The 0–0 Franck–Condon factor for ²⁸Si¹⁴N → ²⁸Si¹⁴N⁺

In the photoionization of ²⁸Si¹⁴N, each electronic state has a vibrational Hamiltonian H = −B d²/dρ² + V on ρ = r/rₑ > 0, where r is the bond length and z = 1 − 1/ρ. In cm⁻¹, for the reduced mass 9.3321 u, without rotation or electron spin:

²⁸Si¹⁴N (²Σ⁺): rₑ = 1.567 Å, B = 0.7357, V = 477300z² − 410000z³ − 963000z⁴ − 1995000z⁵ + 17000000z⁶, fitted to B3LYP/def2-TZVPP energies from 1.37 to 1.88 Å.
²⁸Si¹⁴N⁺ (³Π): rₑ = 1.671 Å, B = 0.6469, V = 339400z² − 373000z³ − 719000z⁴ − 2079000z⁵ + 12000000z⁶, fitted to B3LYP/def2-TZVPP energies from 1.46 to 2.04 Å.

Outside those ranges each V is only made to keep a single well. These rounded numbers define the problem. Use energy bounds to enclose q, the squared overlap in r of the two exact ground states. All claims are about this model, not about experiment.

Bounds, including any figure marked "at least", are rounded outwards (lower ones down, upper ones up), with Eckart's ε − L and α rounded up, and β − L down. Percentages, ratios and ⟨V⟩ (as ε less the kinetic energy) come from the printed numbers, but ε − L for several functions does not.

If a trial state has energy ε, and L ≤ E₀ and ε < β ≤ E₁, then Eckart's inequality limits its angle α from the ground state: sin²α ≤ (ε − L)/(β − L), in radians. A better L is Temple's, ε − σ²/(β − ε), where σ² is the energy variance. Kratzer's potential D(z − η)² supplies a first L, and β, through its levels D(1 − η)²(1 − g/n²), with g = D/B and n = v + ½ + √(g + ¼).

For ²⁸Si¹⁴N, V ≥ 348200(z − 0.0003)² − 0.2 (g = 473290) gives L = 505.2, and V ≥ 350000(z − 0.001)² − 2 gives β = 1512. The state ρ^802.65 exp(−801ρ) has kinetic energy 0.7357·801²/1604.3 = 294.225 and ⟨V⟩ ≈ 296.303, so ε ≤ 590.528. Then sin²α ≤ 85.4/1006, and α ≤ 0.296. Its energy variance is 257.1, so Temple's bound is L = 590.248, which gives sin²α ≤ 0.280/921.7 and α ≤ 0.0175. On a grid, uncertified, α = 0.0046.

For ²⁸Si¹⁴N⁺, V ≥ 204100(z − 0.00043)² − 0.1 (g = 315500) gives L = 362, and V ≥ 205000(z − 0.002)² − 3 gives β = 1080.9. The state ρ^721.84 exp(−720ρ) has kinetic energy 0.6469·720²/1442.68 = 232.451 and ⟨V⟩ ≈ 234.015, so ε ≤ 466.466. Then sin²α ≤ 105/718.9, and α ≤ 0.393. Its energy variance is 296.8, so Temple's bound is L = 465.982, which gives sin²α ≤ 0.484/614.9 and α ≤ 0.0281. On a grid, uncertified, α = 0.0064.

In r the trial states decay as exp(−511.16784r) and exp(−430.87971r), and peak at 1.5702 and 1.6753 Å. With I(n, k) = Γ(n)/kⁿ their overlap is

I(1525.49, 942.04755)/√(I(1606.3, 1022.33568)·I(1444.68, 861.75942)) ≈ 0.44992 ≈ cos 1.10412.

Angles between states obey the triangle inequality, so with Temple's bounds the exact states are 1.10412 ± 0.0456 apart, and 0.167 ≤ q ≤ 0.241. The table's later rows mix in neighbouring powers of ρ, equally on both sides, and θ is the angle between the two trial states.

functions | L from | ε − L of ²⁸Si¹⁴N | α of ²⁸Si¹⁴N | ε − L of ²⁸Si¹⁴N⁺ | α of ²⁸Si¹⁴N⁺ | θ | q | width/0.202739 | time
1 | Kratzer | 85.4 | 0.296 | 105 | 0.393 | 1.1041 | [0.00, 0.84] | 414% | –
1 | Temple | 0.280 | 0.0175 | 0.484 | 0.0281 | 1.10412 | [0.167, 0.241] | 37% | 5 ms
3 | Temple | 0.278 | 0.0174 | 0.486 | 0.0282 | 1.10407 | [0.167, 0.241] | 37% | 10 ms
5 | Temple | 0.000137 | 0.000386 | 0.000514 | 0.000915 | 1.103774 | [0.2016, 0.2038] | 1.1% | 10 ms
7 | Temple | 9.70×10⁻⁶ | 0.000103 | 3.09×10⁻⁵ | 0.000225 | 1.1037607 | [0.20245, 0.20299] | 0.27% | 20 ms
9 | Temple | 1.50×10⁻⁸ | 4.04×10⁻⁶ | 2.57×10⁻⁷ | 2.05×10⁻⁵ | 1.10375940 | [0.202698, 0.202739] | 0.020% | 30 ms

Three functions gain almost nothing over one. From 1 to 9 functions the sum of Temple's two gaps shrinks 2800000-fold, but that of the angles, which go as their square roots, only 1900-fold. In the last row ²⁸Si¹⁴N⁺ contributes 84% of the total. Harmonic states exp(−a(r − rₑ)²/2), with a₁ = 328.025 and a₂ = 259.409 Å⁻² and centres 0.104 Å apart, would give q = [2√(a₁a₂)/(a₁ + a₂)]·exp(−0.104²a₁a₂/(a₁ + a₂)) ≈ 0.20729, too high by at least 0.0045. In the Franck–Condon approximation, at least 79.7% of the transitions leave ²⁸Si¹⁴N⁺ vibrationally excited. The nine functions put the zero-point energies in [590.45462, 590.45463] and [466.35684, 466.35685], so it changes by an amount in [−124.0978, −124.0977] cm⁻¹.

Gaps and ratios use the printed bounds unless stated. Intermediate decimals and uncertified values are each rounded from full precision.